Thermal magnetization of the spin-½ Ising antiferromagnet in a tilted field on the simple cubic lattice at T = 8

The infinite simple cubic lattice has a site at each integer (x,y,z). Bonds join sites that differ by (1,0,0), (0,1,0) or (0,0,1). Each site has Pauli matrices X, Y, Z, and H is the sum of ZᵢZⱼ over bonds and −2 Xᵢ − 2 Zᵢ over sites. Bound ⟨Z₁⟩, where spin 1 is on the site at (0,0,0), in any equilibrium state at temperature T = 8 that has all of H's symmetries.

Bounds are rounded outwards (lower ones down, upper ones up), unless marked "about". Gaps come from the printed numbers.

In equilibrium no local operator a can lower the free energy, which gives the energy–entropy balance ⟨a†[H,a]⟩/T ≥ ⟨a†a⟩ ln(⟨a†a⟩/⟨aa†⟩). The right side is convex, and so at least its tangent (1 + t)⟨a†a⟩ − c⟨aa†⟩ whenever c ≥ eᵗ.

Number the nearby sites 2 = (1,0,0), 3 = (−1,0,0), 4 = (0,1,0), 5 = (0,−1,0), 6 = (0,0,1), 7 = (0,0,−1), 8 = (2,0,0), 9 = (1,1,0), 10 = (1,−1,0), 11 = (1,0,1), 12 = (1,0,−1). Then [H, X₁] = 2iY₁Z₂ + 2iY₁Z₃ + 2iY₁Z₄ + 2iY₁Z₅ + 2iY₁Z₆ + 2iY₁Z₇ − 4iY₁ and [H, Z₁] = 4iY₁, and so on. Symmetry, with complex conjugation, reduces the averages needed below to m₁ = ⟨Z₁⟩, m₂ = ⟨Z₁Z₂⟩, m₃ = ⟨X₁⟩, m₄ = ⟨Z₁Z₂Z₃⟩, m₅ = ⟨Z₁Z₂Z₄⟩, m₆ = ⟨Z₂Z₃⟩, m₇ = ⟨Z₂Z₄⟩ and m₈ = ⟨X₁Z₂⟩. Each inequality is scaled to whole numbers.

For a lower bound:
a = X₂ + iY₂ + Z₁X₂ + iZ₁Y₂ has ⟨a†a⟩ = 4 − 4m₂, ⟨aa†⟩ = 4 + 8m₁ + 4m₂ and ⟨a†[H,a]⟩ = −8 + 40m₁ − 32m₂ + 16m₃ − 8m₄ − 32m₅ + 8m₆ + 32m₇, and with t = 1/4, c = 9/7 gives −6 + 107m₁ + 43m₂ + 14m₃ − 7m₄ − 28m₅ + 7m₆ + 28m₇ ≥ 0.
a = X₁X₂ + iX₁Y₂ + iY₁X₂ − Y₁Y₂ has ⟨a†a⟩ = 4 − 8m₁ + 4m₂, ⟨aa†⟩ = 4 + 8m₁ + 4m₂ and ⟨a†[H,a]⟩ = −32 + 144m₁ − 112m₂ + 16m₃ + 16m₄ + 64m₅ − 16m₆ − 64m₇ − 16m₈, and with t = −1/4, c = 11/14 gives −27 + 212m₁ − 97m₂ + 14m₃ + 14m₄ + 56m₅ − 14m₆ − 56m₇ − 14m₈ ≥ 0.
a = X₂ + iY₂ + Z₂ + iZ₁Y₂ has ⟨a†a⟩ = 4 − 2m₂ + 2m₃ + 2m₈, ⟨aa†⟩ = 4 + 4m₁ + 2m₂ − 2m₃ − 2m₈ and ⟨a†[H,a]⟩ = 4 + 28m₁ − 28m₂ + 12m₃ − 4m₄ − 16m₅ + 4m₆ + 16m₇ + 20m₈, and with t = 1/2, c = 5/3 gives 7 + 61m₁ + 17m₂ − 29m₃ − 3m₄ − 12m₅ + 3m₆ + 12m₇ − 23m₈ ≥ 0.
Stationarity, ⟨[H, Y₂]⟩ = 0, gives m₁ − m₃ + 3m₈ = 0.
Added with weights 10, 6, 5, 67, these make −187 + 2714m₁ − 67m₂ + 12m₃ − m₄ − 4m₅ + m₆ + 4m₇ + 2m₈ ≥ 0. As no m exceeds 1 in size, m₁ ≥ 48/1357, about 0.035.

For an upper bound:
a = X₂ − iY₂ − Z₂ has ⟨a†a⟩ = 3 + 2m₁ + 2m₃, ⟨aa†⟩ = 3 − 2m₁ − 2m₃ and ⟨a†[H,a]⟩ = 16 − 12m₁ − 24m₂ + 12m₃ − 12m₈, and with t = 1/2, c = 5/3 gives 15 − 47m₁ − 18m₂ − 29m₃ − 9m₈ ≥ 0.
a = X₂ − iY₂ − Z₁X₂ + iZ₁Y₂ has ⟨a†a⟩ = 4 − 4m₂, ⟨aa†⟩ = 4 − 8m₁ + 4m₂ and ⟨a†[H,a]⟩ = 24 − 40m₁ − 64m₂ + 16m₃ + 8m₄ + 32m₅ + 8m₆ + 32m₇, and with t = 1/2, c = 5/3 gives 11 − 55m₁ + 14m₂ + 6m₃ + 3m₄ + 12m₅ + 3m₆ + 12m₇ ≥ 0.
a = X₁X₂ − iX₁Y₂ − iY₁X₂ − Y₁Y₂ has ⟨a†a⟩ = 4 + 8m₁ + 4m₂, ⟨aa†⟩ = 4 − 8m₁ + 4m₂ and ⟨a†[H,a]⟩ = 32 − 16m₁ − 48m₂ + 16m₃ − 16m₄ − 64m₅ − 16m₆ − 64m₇ + 16m₈, and with t = 1, c = 11/4 gives 7 − 40m₁ − 3m₂ + 2m₃ − 2m₄ − 8m₅ − 2m₆ − 8m₇ + 2m₈ ≥ 0.
Added with weights 2, 6, 9, these make 159 − 784m₁ + 21m₂ − 4m₃ ≥ 0. As no m exceeds 1 in size, m₁ ≤ 23/98, about 0.235.

Imposing this for every a on k connected sites, at 12 equally spaced t up to ±1.1, with stationarity and positive density matrices on k + 1 sites, is a semidefinite program. Gaps are relative to the last interval's midpoint, 0.130.
k | shapes of k sites | unknown averages | m₁ ≥ | m₁ ≤ | gap | time
1 | 1 | 6 | −0.128 | 0.295 | 325% | 0.07 s
2 | 1 | 34 | 0.078 | 0.171 | 72% | 0.2 s
3 | 2 | 291 | 0.093 | 0.166 | 56% | 8 s

At k = 3, the range is [−0.969, 0.828] without the balance inequalities, [0.025, 0.263] with only the negative t, [0.082, 0.167] with only the positive t, and [0.090, 0.167] with four t up to ±0.9. Leaving out stationarity gives [0.085, 0.177]. At other temperatures, with the t spaced to suit, it is [0.048, 0.056] at T = 32, [0.076, 0.100] at T = 16, [0.056, 0.236] at T = 4 and [0.024, 0.272] at T = 2.